The anatomy of a DQG certificate for ZrN, (9e, 10o)

The bond length is set to 1.71 Å. H is the Coulomb Hamiltonian of 9 electrons in the 10 natural orbitals of a ²A₁ CASSCF/def2-SVP (core potential on Zr) solution, with 5 inner orbitals (3 a₁, 1 b₁, 1 b₂) kept full. This finite model is defined by its integrals in double precision, and its lower bounds say nothing about the continuum.

Orbitals (C2v labels; main atomic weights; outer means beyond the valence shells):
1 (a₁): mainly s (σ); N 2s 85%, Zr 4d 11%
2 (a₁): σ; N 2p 57%, Zr 4d 34%
3 (b₁), 4 (b₂): π; N 2p 61%, Zr 4d 38%
5 (a₁): Zr 5sσ
6 (b₁), 7 (b₂): π*; Zr 4d 55%, N 2p 38%
8 (a₁): σ*; Zr 4d 39%, N 2p 37%, non-valence 17%
9 (a₁): outer N sσ
10 (a₂): outer N dδ

The determinant Φ with occupations |2222100000⟩ and unpaired spins up lies at −100.8042 hartree. E is H's lowest doublet eigenvalue, in millihartree (mEh) from there, and −E will be called the correlation energy. Which spin and symmetry blocks of the D, Q and G conditions carry the lower bound, and which squares hold its slack?

Energy bounds are rounded outwards (lower ones down, upper ones up). The gaps and percentages that follow come from the printed numbers, except the channels' shares in Φ and Ψ, which are rounded to add up to 100%.

⟨H⟩ is linear in the one- and two-electron density matrices (the moments), so its minimum under conditions that every state obeys is a lower bound, here certified in interval arithmetic. The minimizing moments are called the optimum. With annihilators a, occupations n = a†a and their total N, ⟨B†B⟩ ≥ 0 for any linear combination B of monomials aa (D), a†a† (Q) or a†a (G). For aaa (T1) or a†aa (T2), the three-electron terms cancel in ⟨B†B + BB†⟩ ≥ 0. T2′ is ⟨B†B + CC†⟩ ≥ 0, where C is of type a†aa and B adds single annihilators to it. The moments are averaged over the doublet (Φ's and Ψ's below, too), and obey the sum rules ⟨S²⟩ = 3/4 and ⟨X(N − 9)⟩ = 0 for X = 1 or a†a. So the 9 electrons form 12 singlet and 24 triplet pairs, and the 11 holes 35/2 and 75/2. The singlet operators are P(p,q) = (a_p↑a_q↓ + a_q↑a_p↓)/√2, P(p,p) = a_p↑a_p↓ and C(p,q) = (a†_p↑a_q↑ + a†_p↓a_q↓)/√2, and the triplets are represented by R(p,q) = a_p↑a_q↑ and M(p,q) = a†_p↑a_q↓. Each condition thus splits into a singlet and a triplet channel, which are matrices with a row for each operator.

Full CI (6,996 ²A₁ functions) gives a state Ψ with the leading weights |2222100000⟩ 0.900, |2211111000⟩ 0.014, |2112110100⟩ 0.014, |2121101100⟩ 0.014, |2202120000⟩ 0.010, |2220102000⟩ 0.010 and occupations 1.978, 1.938, 1.936, 1.936, 1.001, 0.065, 0.065, 0.061, 0.017, 0.003. Ψ proves E ≤ −188.852 and is numerically exact, so a lower bound's gap to that is its own slack. DQG gives E ≥ −214.8 in 0.6 s, a gap of 25.948 mEh, or 14% of the correlation energy.

The multipliers found write H − L = Σ w B†B, with L the bound and w ≥ 0 in mEh, up to the sum rules and the spin average. So in Φ the squares add up to −L = 214.8 mEh. These are the largest, with the leading terms of each normalized B (all such details are uncertified).
block | terms of B that annihilate Φ | its other terms | w | ⟨B†B⟩ in Φ | product
G singlet A₁ | 0.47 C(2,8) + 0.42 C(3,6) + 0.42 C(4,7) + … | 0.27 C(5,5) + 0.18 C(6,3) + 0.18 C(7,4) + 0.17 C(8,2) − 0.13 C(1,1) + … | 1505 | 0.10 | 151
G triplet A₁ | 0.52 M(2,8) + 0.40 M(3,6) + 0.40 M(4,7) + … | −0.09 M(8,2) − 0.09 M(6,3) − 0.09 M(7,4) − 0.05 M(5,5) + 0.04 M(9,1) + … | 330 | 0.028 | 9.24
Q singlet A₁ | 0.78 P†(1,1) + 0.35 P†(2,2) + 0.27 P†(3,3) + … | 0.09 P†(8,8) + 0.08 P†(6,6) + 0.08 P†(7,7) + 0.06 P†(9,9) + 0.03 P†(10,10) + … | 375 | 0.024 | 9.00
D singlet A₁ | 0.65 P(9,9) + 0.44 P(8,8) + 0.37 P(6,6) + … | 0.07 P(2,2) + 0.07 P(1,1) + 0.07 P(3,3) + 0.07 P(4,4) + 0.03 P(1,2) + … | 218 | 0.022 | 4.80
That is 81% of the sum.

In Ψ they add up to the gap, and the bound would be exact if every B annihilated Ψ. These are the largest there.
block | terms of B that annihilate Φ | its other terms | w | ⟨B†B⟩ in Ψ | product
G singlet A₁ | 0.47 C(2,8) + 0.42 C(3,6) + 0.42 C(4,7) + … | 0.27 C(5,5) + 0.18 C(6,3) + 0.18 C(7,4) + 0.17 C(8,2) − 0.13 C(1,1) + … | 1505 | 0.0015 | 2.26
G singlet B₁ | 0.74 C(4,10) − 0.47 C(1,6) + 0.27 C(1,3) + … | −0.06 C(6,1) + 0.04 C(10,4) + 0.02 C(8,3) − 0.01 C(6,2) − 0.01 C(6,5) + … | 800 | 0.0016 | 1.28
G singlet B₂ | 0.74 C(3,10) − 0.47 C(1,7) + 0.27 C(1,4) + … | −0.06 C(7,1) + 0.04 C(10,3) + 0.02 C(8,4) − 0.01 C(7,2) − 0.01 C(7,5) + … | 800 | 0.0016 | 1.28
G singlet A₁ | 0.67 C(1,8) − 0.48 C(2,9) − 0.36 C(1,2) + … | 0.05 C(8,1) − 0.03 C(5,5) + 0.03 C(1,1) − 0.02 C(9,2) − 0.02 C(5,2) + … | 456 | 0.0026 | 1.19
That is 23% of the sum.

Each channel's share of those two sums, over all its squares before rounding, and the bound without it:
channel | rows | in Φ | in Ψ | E ≥ without it | factor on the gap
D singlet | 55 | 6% | 12% | −224.8 | ×1.39
D triplet | 45 | < 1% | 10% | −220.7 | ×1.23
Q singlet | 55 | 5% | 7% | −227.1 | ×1.47
Q triplet | 45 | < 1% | < 1% | −214.8 | ×1.00
G singlet | 100 | 79% | 48% | −1832 | ×63.3
G triplet | 100 | 10% | 23% | −236.1 | ×1.82

Without the G singlet, the optimum violates G, for example on orbitals 3, 4 [π] and 6, 7 [π*]. Take B₁ = a†₆↑a₃↑, B₂ = a†₄↑a₇↑ and B₃ = a†₄↓a₇↓.
rounded mean of | Ψ | optimum
B₁†B₁ = n₃↑(1−n₆↑) = n₃↑ − n₃↑n₆↑ | 0.965 | 0.688
B₂†B₂ = (1−n₄↑)n₇↑ = n₇↑ − n₄↑n₇↑ | 0.029 | 0.220
B₃†B₃ = (1−n₄↓)n₇↓ = n₇↓ − n₄↓n₇↓ | 0.029 | 0.220
B₁†B₂ = a†₃↑a₆↑a†₄↑a₇↑ = a†₃↑a†₄↑a₇↑a₆↑ | −0.048 | −0.411
B₁†B₃ = a†₃↑a₆↑a†₄↓a₇↓ = a†₃↑a†₄↓a₇↓a₆↑ | −0.074 | −0.403
B₂†B₃ = a†₇↑a₄↑a†₄↓a₇↓ = −a†₄↓a†₇↑a₇↓a₄↑ | 0.015 | −0.022
For B = B₁ + B₂ + B₃, the last column gives ⟨B†B⟩ = 0.688 + 0.220 + 0.220 − 2×0.411 − 2×0.403 − 2×0.022 = −0.544, against 0.809 in Ψ.

Without the G triplet, the optimum violates G, for example on orbital 1 [mainly s (σ)]. For B = a†₁↑a₁↓, B†B = (1−n₁↑)n₁↓ = n₁↓ − n₁↑n₁↓ has the mean 0.008 in Ψ, but −0.008 in that optimum.

Without the Q singlet, the optimum violates Q, for example on orbital 5 [Zr 5sσ]. For B = a†₅↑a†₅↓, B†B = (1−n₅↑)(1−n₅↓) = 1 − n₅↑ − n₅↓ + n₅↑n₅↓ has the mean 0.001 in Ψ, but −0.040 in that optimum.

Without the D singlet, the optimum violates D, for example on orbitals 5 [Zr 5sσ] and 8 [σ*]. Take B₁ = a₅↓a₅↑ and B₂ = a₈↓a₈↑.
rounded mean of | Ψ | optimum
B₁†B₁ = n₅↑n₅↓ | 0.002 | 0.025
B₂†B₂ = n₈↑n₈↓ | 0.013 | 0.011
B₁†B₂ = a†₅↑a†₅↓a₈↓a₈↑ | 0.000 | −0.052
In the last column the cross term's size exceeds the Cauchy–Schwarz limit √(0.025×0.011) = 0.017. For B = B₁ + B₂, ⟨B†B⟩ = 0.025 + 0.011 − 2×0.052 = −0.068, against 0.015 in Ψ.

Without the D triplet, the optimum violates D, for example on orbitals 2 [σ] and 8 [σ*]. For B = a₈↑a₂↑, B†B = n₂↑n₈↑ has the mean 0.003 in Ψ, but −0.003 in that optimum.

Dropping a single symmetry block of G gives these lower bounds, and factors on the gap.
symmetry | rows | singlet | triplet
A₁ | 34 | −1807 (×62.4) | −229.2 (×1.55)
A₂ | 18 | −220.3 (×1.21) | −216.6 (×1.07)
B₁ | 24 | −233.7 (×1.73) | −215.8 (×1.04)
B₂ | 24 | −233.7 (×1.73) | −215.8 (×1.04)

Adding three-index channels to DQG, one at a time:
added | rows | E ≥ | gap closed | seconds
T1 doublet | 330 | −205.83 | 35% | 1.3
T1 quartet | 120 | −212.9 | 7.3% | 0.6
T2′ doublet | 1010 | −190.547 | 93% | 7.8
T2′ quartet | 450 | −204.19 | 41% | 1.6
all four | 1910 | −190.541 | 93% | 11